An electron in a layer with image forces and an electric field: Temple and Lehmann bounds

In effective atomic units, H = −½ d²/dz² + 0.25/z + 5z acts in the 1D continuum region 0 < z < 1, with ψ = 0 on both walls. The 1/z term is the repulsion from an image charge. The electric force is 5, towards the left wall. Enclose E, the lowest level.

Bounds, including intermediate ones, are rounded outwards (lower ones down, upper ones up). Gaps and percentages come from the printed numbers.

If E < ρ ≤ E₂, the second level, then (H − E)(H − ρ) ≥ 0. That gives Temple's E ≥ ⟨H⟩ − variance/(ρ − ⟨H⟩) whenever ⟨H⟩ < ρ. Since 0.25/z + 5z ≥ 2.23, and the second level without it is at least 19.73, E₂ ≥ 21.96. Rounding down, take ρ = 21.

Put z = x and write ψ = f(x). On 0 < x < 1,
  Hf = [−2x f″ + (1 + 20x²)f]/(4x).
The measure is dx, and f needs f(0) = 0 and f(1) = 0. The first three basis functions are
  f₁ = x − x²,  Hf₁ = 5/4 − (1/4)x + 5x² − 5x³
  f₂ = x² − x³,  Hf₂ = −1 + (13/4)x − (1/4)x² + 5x³ − 5x⁴
  f₃ = x³ − x⁴,  Hf₃ = −3x + (25/4)x² − (1/4)x³ + 5x⁴ − 5x⁵
i, j | ⟨fᵢ, fⱼ⟩ | ⟨fᵢ, Hfⱼ⟩ | ⟨Hfᵢ, Hfⱼ⟩
1, 1 | 1/30 | 13/48 | 815/336
1, 2 | 1/60 | 39/280 | 1775/1344
2, 2 | 1/105 | 169/1680 | 16801/10080
1, 3 | 1/105 | 47/560 | 10711/10080
2, 3 | 1/168 | 13/180 | 30629/20160
3, 3 | 1/252 | 587/10080 | 91097/55440

Alone, f₁ has ⟨H⟩ = 65/8 ≈ 8.1250 and variance 6.7522. Subtracting 6.7522/12.875 ≈ 0.5244 gives E ≥ 7.600.
The 2×2 secular equation 112ε² − 3640ε + 22139 = 0 has roots 8.1019 and 24.399 (rounded up), so E ≤ 8.1019. Lehmann's vector, which maximizes the Temple bound, is near
  f = 57f₁ + f₂ = 57x − 56x² − x³,
  Hf = 281/4 − 11x + (1139/4)x² − 280x³ − 5x⁴,
with ⟨H⟩ = 376285/46288 ≈ 8.129 and variance 6.804. Subtracting 6.804/12.87 ≈ 0.529 gives E ≥ 7.600.
The 3×3 secular equation 192ε³ − 16728ε² + 378032ε − 2055209 = 0 has roots 8.0221, 24.387 and 54.717 (rounded up), so E ≤ 8.0221. Lehmann's vector is near
  f = 4f₁ + 5f₂ − 5f₃ = 4x + x² − 10x³ + 5x⁴,
  Hf = (121/4)x − (25/2)x² + (25/4)x³ − 50x⁴ + 25x⁵,
with ⟨H⟩ = 69625/8656 ≈ 8.04355 and variance 0.4165. Subtracting 0.4165/12.96 ≈ 0.03214 gives E ≥ 8.0114.

More polynomials close the gap, which is given relative to Δ = E₂ − E ≈ 15.0:
functions | Ritz upper | Temple with Ritz's vector | Lehmann lower | gap/Δ | seconds
1 | 8.13 | 7.60 | 7.60 | 0.035 | 0.002
2 | 8.11 | 7.56 | 7.60 | 0.034 | 0.002
3 | 8.023 | 7.979 | 8.011 | 8.0e-4 | 0.004
4 | 8.0187 | 8.0163 | 8.0176 | 7.3e-5 | 0.005
6 | 8.01859736 | 8.01859592 | 8.01859676 | 4.0e-8 | 0.007

The lower bound that each floor gives, with three functions (the last is min Hψ/ψ for a polynomial with one node):
floor | ρ | Lehmann
potential's minimum | 21.96 | 8.0144
local energy | 23 | 8.0171
At ρ = 21, raising the lower bound from 8.011 to 8.01859676 closes 63% of the 3-function gap.

Local-energy bounds on the same level as the outer wall moves:
outer wall's z | lower | upper
0.7 | 12.689 | 12.690
0.9 | 9.005 | 9.006
1 | 8.018 | 8.019
1.3 | 6.538 | 6.539